Exact dimer ground states of a spin-(½, ½, 1, 1, ½) chain with two dimers and a lone spin per cell

Each cell n ∈ ℤ has spins aₙ, bₙ, cₙ, dₙ and fₙ of lengths ½, ½, 1, 1 and ½ (ħ = 1), in that order. With Tₙ = aₙ + bₙ and Uₙ = cₙ + dₙ,

H = D + λV, D = Σₙ [0.5 Tₙ² + 0.5 Uₙ²], V = Σₙ [fₙ·Tₙ₊₁ − aₙ·Uₙ + aₙ₊₁·Uₙ].

Singlets on these dimers have energy 0. Bracket the range −λ₋ ≤ λ ≤ λ₊ in which no state is lower.

Bounds are rounded outwards (lower ones down, upper ones up), but values after ≈ are rounded to the nearest. Percentages come from the printed bounds.

If C is a spin, or a sum of spins, outside a dimer of total spin T, and has length at most ℓ, then −r T²/2 ≤ C·T ≤ ℓ T²/2, with r = 1 for ℓ = ½ and ℓ + 1 otherwise, the triplet being the worst case. H ≥ 0 as long as each dimer's term in D pays for its terms in λV.

For λ > 0, the terms of V, grouped by dimer, obey fₙ₋₁·Tₙ ≥ −Tₙ²/2 and aₙ₊₁·Uₙ − aₙ·Uₙ ≥ −(1 + 1/2) Uₙ²/2, so λ₊ ≥ 2/3. H is also the sum of the translates of

0.5 T₂² + (1/3) U₁² + (1/6) U₂² + λ[f₁·T₂ − a₂·U₂ + a₂·U₁],

which on c₁…d₂ first turns negative at |λ| = 0.8049 for total spin ½, 0.8568 for 3/2, 1.0000 for 5/2 and 1.6483 for 7/2 (and no sooner for any other), so λ₊ ≥ 0.804.

Any state with ⟨λV⟩ < 0 wins once |λ| > ⟨D⟩/|⟨V⟩|. Trial states that gained little or nothing are left out. As a product state that repeats every two cells, couple c₁ + a₂ (spin 3/2) with d₁ to total spin ½, pointing up, so that ⟨c₁·d₁⟩ = −5/3, ⟨d₁·a₂⟩ = −5/6, ⟨cᶻ₁⟩ = 5/9, ⟨aᶻ₂⟩ = 5/18 and ⟨dᶻ₁⟩ = −1/3; couple f₁ with b₂ to a singlet, so that ⟨f₁·b₂⟩ = −3/4; likewise f₂ with b₃; couple c₂ with d₂ to a singlet, so that ⟨c₂·d₂⟩ = −2; point a₁ up. Per cell this has ⟨D⟩ = 11/12 and ⟨V⟩ = −35/36, so λ₊ ≤ 33/35 ≈ 0.9429. The best state of a finite run, with singlets and unpolarized lone spins elsewhere, gives λ₊ ≤ 0.8842 on a₁…b₂ (total spin ½) and 0.8348 on f₁…b₃ (0). The shares printed above for c₁…d₂ are rounded, so its optimized bound below is higher. Sharing each term among its copies in a cluster, equally or optimally, gives these lower bounds on λ₊:

best cluster tried of each length | equal shares | optimized | short of 0.8348 by | time
c₁…d₂ | 0.701 | 0.805 | 3.6% | 0.04 s
b₁…d₂ | 0.701 | 0.805 | 3.6% | 0.09 s
a₁…d₂ | 0.479 | 0.805 | 3.6% | 0.5 s
c₁…b₃ | 0.697 | 0.805 | 3.6% | 3 s

So 0.805 ≤ λ₊ ≤ 0.8348. The lower bound comes from the row c₁…d₂, and the upper from the finite run f₁…b₃, by separate certificates that are not printed.

For λ < 0, the terms of −V, grouped by dimer, obey −fₙ₋₁·Tₙ ≥ −(1/2) Tₙ²/2 and aₙ·Uₙ − aₙ₊₁·Uₙ ≥ −(1 + 1/2) Uₙ²/2, so λ₋ ≥ 2/3. H is also the sum of the translates of

0.5 T₂² + 0.5 U₂² + λ[f₁·T₂ − a₂·U₂ + a₃·U₂],

which on f₁…a₃ first turns negative at |λ| = 0.9607 for total spin ½, 0.9520 for 3/2, 0.9520 for 5/2 and 1.3663 for 7/2 (and no sooner for any other), so λ₋ ≥ 0.952.

As a product state that repeats every cell, couple a₁ + c₁ (spin 3/2) with d₁ to total spin ½, pointing up, so that ⟨a₁·d₁⟩ = −5/6, ⟨c₁·d₁⟩ = −5/3, ⟨aᶻ₁⟩ = 5/18, ⟨cᶻ₁⟩ = 5/9 and ⟨dᶻ₁⟩ = −1/3; point b₁, f₁ up. Per cell this has ⟨D⟩ = 11/9 and ⟨V⟩ = 127/162, so λ₋ ≤ 198/127 ≈ 1.5591. Finite runs give λ₋ ≤ 1.2892 on f₁…d₂ (total spin ½), 1.1398 on a₁…b₂ (3/2) and 1.0362 on f₁…b₃ (2). Matrix-product states of bond dimension χ give λ₋ ≤ 1.4839/1.4575 ≤ 1.0182 (χ = 8) and 1.4703/1.4481 ≤ 1.0154 (χ = 16). Clusters give these lower bounds on λ₋:

best cluster tried of each length | equal shares | optimized | short of 1.0154 by | time
f₁…a₃ | 0.952 | 0.952 | 6.2% | 0.02 s
d₁…a₃ | 0.952 | 0.952 | 6.2% | 0.04 s
a₁…d₂ | 0.789 | 0.960 | 5.5% | 0.5 s
f₁…d₃ | 0.804 | 0.961 | 5.4% | 3 s

So 0.961 ≤ λ₋ ≤ 1.0154. The lower bound comes from the row f₁…d₃, and the upper from the state with χ = 16, by separate certificates that are not printed.